A bulk donor with spin–orbit coupling along one axis, in a Zeeman field

In effective atomic units, H = ½p² + 1.5σ_yp_z − ½σ_z − 1/r, with Pauli matrices σ. Enclose E, the lowest level with L_z = m = 0 and odd parity under z → −z combined with σ_z, in the 3D continuum.

Bounds are rounded outwards (lower ones down, upper ones up). Gaps and percentages come from the printed numbers.

Without the attraction, H₀ has the lowest band ½p² − √((1.5p_z)² + 0.5²). At its minimum the spin makes an angle with the field whose cosine is 2/9, and the energy is E₀ = −1.5²/2 − 0.5²/4.5 = −85/72.

Absorbing the coupling into a matrix gauge field costs at most 2.25/2, so the diamagnetic inequality gives E ≥ −0.5 − 1.125 − 0.5 = −2.125. Giving 0.2p² to the attraction puts its lowest level in this sector, n = 1, at −0.5/0.4. Then the band of H₀ − 0.2p² starts at −1.5²/1.2 − 0.6·0.5²/4.5 = −229/120. Together, E ≥ −3.1584. From above, the trial function e^(−λr) with nℓ, spin = 1s, ↓ has ⟨H⟩ = 0.5λ² − λ + 0.5, and λ = 1 gives E ≤ 0.

To prove E ≥ ε, show that H − ε has no negative eigenvalue. For a share t of the kinetic energy, write H − ε = [t(p² + λ²)/2 − 1/r] + W. The bracket is diagonal in the Sturmians, which are Coulomb functions with the common exponent λ and ⟨1/r⟩ = 1. Its entries are tλn − 1, with n = radial nodes + ℓ + 1, so only the first few are negative. If W ≥ 0, then W ≥ WP(PWP)⁻¹PW for any projector P (Aronszajn), and with P on a few Sturmians that leaves a finite matrix. For one function φ, with w = ⟨s, Wφ⟩ on each Sturmian s, the determinant changes sign, so that one negative eigenvalue is lifted, if ⟨φ, Wφ⟩ + Σw²/(tλn − 1) < 0. Sturmians left out of a table have w = 0.

Take t = 0.28, λ = 2.2 and ε = −2.29. Then the band of H₀ − 0.14p² starts at −1.5²/1.44 − 0.72·0.5²/4.5 = −1.6025. That is at least ε + tλ²/2 = −1.6124, so W ≥ 0. For the single Sturmian φ with nℓ, spin = 1s, ↓,
  Wφ = [1.584/r − 0.13 + 1.5σ_yp_z − ½σ_z]φ.
The table has each operator's element between s and φ at λ = 1. By scaling, w is their sum with the weights −0.13/2.2 ≈ −0.059091, 1.5 and −0.5/2.2 ≈ −0.22727, plus 1.584 for s = φ.
s (nℓ, spin) | overlap | σ_yp_z | σ_z | w | tλn − 1 | w²/(tλn − 1)
1s, ↓ | 1 | 0 | −1 | 1.752 | −0.384 | −7.994
2s, ↓ | −√2/2 | 0 | √2/2 | −0.1189 | 0.232 | 0.06094
2p, ↑ | 0 | √2/2 | 0 | 1.061 | 0.232 | 4.852
The last column and ⟨φ, Wφ⟩ = 1.752 add up to −1.3 < 0. That lifts the bracket's only negative entry, so E ≥ −2.29.

Now P takes all Sturmians with n ≤ N. The upper bound is Rayleigh–Ritz's in the same shells, with its own λ, and both are checked in interval arithmetic.
N | functions | λ | t | lower | upper | gap/binding | seconds, given λ
1 | 1 | 2.1 | 0.29 | −2.27 | 0.0 | 4.9 | 0.009
2 | 3 | 2 | 0.23 | −2.01 | −1.15 | 1.9 | 0.01
3 | 6 | 1.9 | 0.2 | −1.82 | −1.45 | 0.80 | 0.009
5 | 15 | 1.9 | 0.16 | −1.676 | −1.612 | 0.14 | 0.009
7 | 28 | 1.9 | 0.15 | −1.6479 | −1.6379 | 0.022 | 0.01
10 | 55 | 1.9 | 0.15 | −1.64289 | −1.64237 | 0.0011 | 0.01
14 | 105 | 1.9 | 0.15 | −1.6426481 | −1.6426409 | 1.6e-5 | 0.02
20 | 210 | 1.9 | 0.15 | −1.6426449718 | −1.6426449629 | 1.9e-8 | 0.05
The binding energy obeys 0.4620894073 ≤ E₀ − E ≤ 0.4620894163, and relative gaps use its lower end. The earlier lower bounds fall short of the best upper one by 104% (diamagnetic inequality), 328% (shared kinetic energy) and 140% (one-function projection).

Perturbation theory from −1/2 adds 0.5 at first order, and −1.125 (ℓ = 1) at second order. Its total, −1.125, is above the best upper bound by 112% of the binding energy.

Keeping only the lowest angular momenta, at N = 14 and the same λ, with t searched afresh:
max ℓ | its weight in ψ at N = 20 (uncertified) | lower | upper
0 | 0.2035 | −2.29 | 0.0
1 | 0.4342 | −2.00 | −1.18
2 | 0.1731 | −1.81 | −1.48
3 | 0.1231 | −1.728 | −1.582
4 | 0.0361 | −1.672 | −1.619

The best Ritz function's moments (uncertified), with the first trial's in brackets, are ⟨1/r⟩ ≈ 0.883 (1.00), ⟨r⟩ ≈ 1.64 (1.50), ⟨σ_yp_z⟩ ≈ −1.49 (0) and ⟨σ_z⟩ ≈ 0.162 (−1.00).

Other levels, bounded the same way:
sector | level | lower | upper | level − E ≥ | ≤
m = 0, even parity | 1 | −1.73932 | −1.73931 | −0.09668 | −0.09666
m = 1, even parity | 1 | −1.30754 | −1.30752 | 0.33510 | 0.33513
m = 1, odd parity | 1 | −1.30637 | −1.30635 | 0.33627 | 0.33630

Varying a factor on the coupling:
factor | E₀ | binding at least | at most
0.3 | −0.5 | 0.17541 | 0.17542
0.7 | −0.6646 | 0.40927 | 0.40928
1 | −85/72 | 0.46208 | 0.46209
1.4 | −2.233 | 0.48569 | 0.48570